Frustrating spins 1/2 on a trivalent cage of 4 quadrilaterals and 4 pentagons

All 12 sites have spin s = 1/2. H = Σ J Sᵢ·Sⱼ over 18 bonds:
J = 1 on 1–4, 1–7, 2–3, 2–8, 3–12, 4–5, 5–11, 6–7, 6–10, 8–9, 9–10, 11–12
J = x on 1–2, 3–4, 5–6, 7–8, 9–12, 10–11
As x rises from 0, bound the first point x* at which the ground state's total spin changes.

Bounds are rounded outwards (lower ones down, upper ones up), and the intercepts and slopes of the states' lines are rounded up.

Write H = A + xB. For x ≤ 0, Lieb–Mattis applies to the sublattices {1,2,5,6,9,12} and {3,4,7,8,10,11}, of spins 6×1/2 = 3 and 6×1/2 = 3, so S = 0. Let E be the lowest energy with S = 0, and F that of the other 6 sectors. Certified diagonalization (<0.1 s) gives, at x = 0:
S | multiplets | energy ≥ | slope ⟨B⟩ ≤
0 | 132 | −5.388 | 0.698
1 | 297 | −5.032 | 0.502
2 | 275 | −4.071 | 0.719
3 | 154 | −2.652 | 0.966
The 3 sectors left out have energy ≥ −0.919.

Split B into solvable pieces:
  S₁·S₂ ≥ −(1/2)×(1/2 + 1) = −0.75; likewise S₁₀·S₁₁
  S₃·S₄ ≥ −(1/2)×(1/2 + 1) = −0.75; likewise S₅·S₆, S₇·S₈ and S₉·S₁₂
So B ≥ −2×0.75 − 4×0.75 = −4.5. By Weyl, F ≥ −5.032 − 4.5x while E's state at x = 0 gives E ≤ −5.387 + 0.698x, so x* ≥ 0.355/5.198 ≥ 0.0682.

E and F are concave, so they lie above their chords and below their states' lines ⟨A⟩ + x⟨B⟩. The spin holds while one of E's lines is under F's chords, and has changed once one of F's lines is under E's chords.
x = 2: E ≥ −10.046 with line −2.079 − 3.982x, and F ≥ −8.477 (S = 1) with line −2.303 − 3.086x.
  −5.387 + 0.698x minus F's chord is −0.355 at 0 and 4.486 at 2, so x* ≥ 2×0.355/4.841 ≥ 0.14.
x = 1: E ≥ −6.447 with line −3.491 − 2.955x, and F ≥ −5.773 (S = 1) with line −3.694 − 2.077x.
  −5.387 + 0.698x minus F's chord is −0.355 at 0 and 1.084 at 1, so x* ≥ 1×0.355/1.439 ≥ 0.24.
x = 0.5: E ≥ −5.321 with line −4.561 − 1.518x, and F ≥ −5.044 (S = 1) with line −4.689 − 0.707x.
  [0, 0.5] is safe: at worst, where two of E's lines meet at 0.826/2.216, −5.126 < −5.041.
  [0.5, 1] is safe: at worst, at 0.5, −5.320 < −5.044.
  [1, 2] is safe: at worst, at 1, −6.446 < −5.773.

So S = 0 for every x up to 2, and x* is larger, if it exists. Classical spins start to cant near 0.157. Further diagonalization finds a ground state with S = 0 at x = 3, 5 and 10.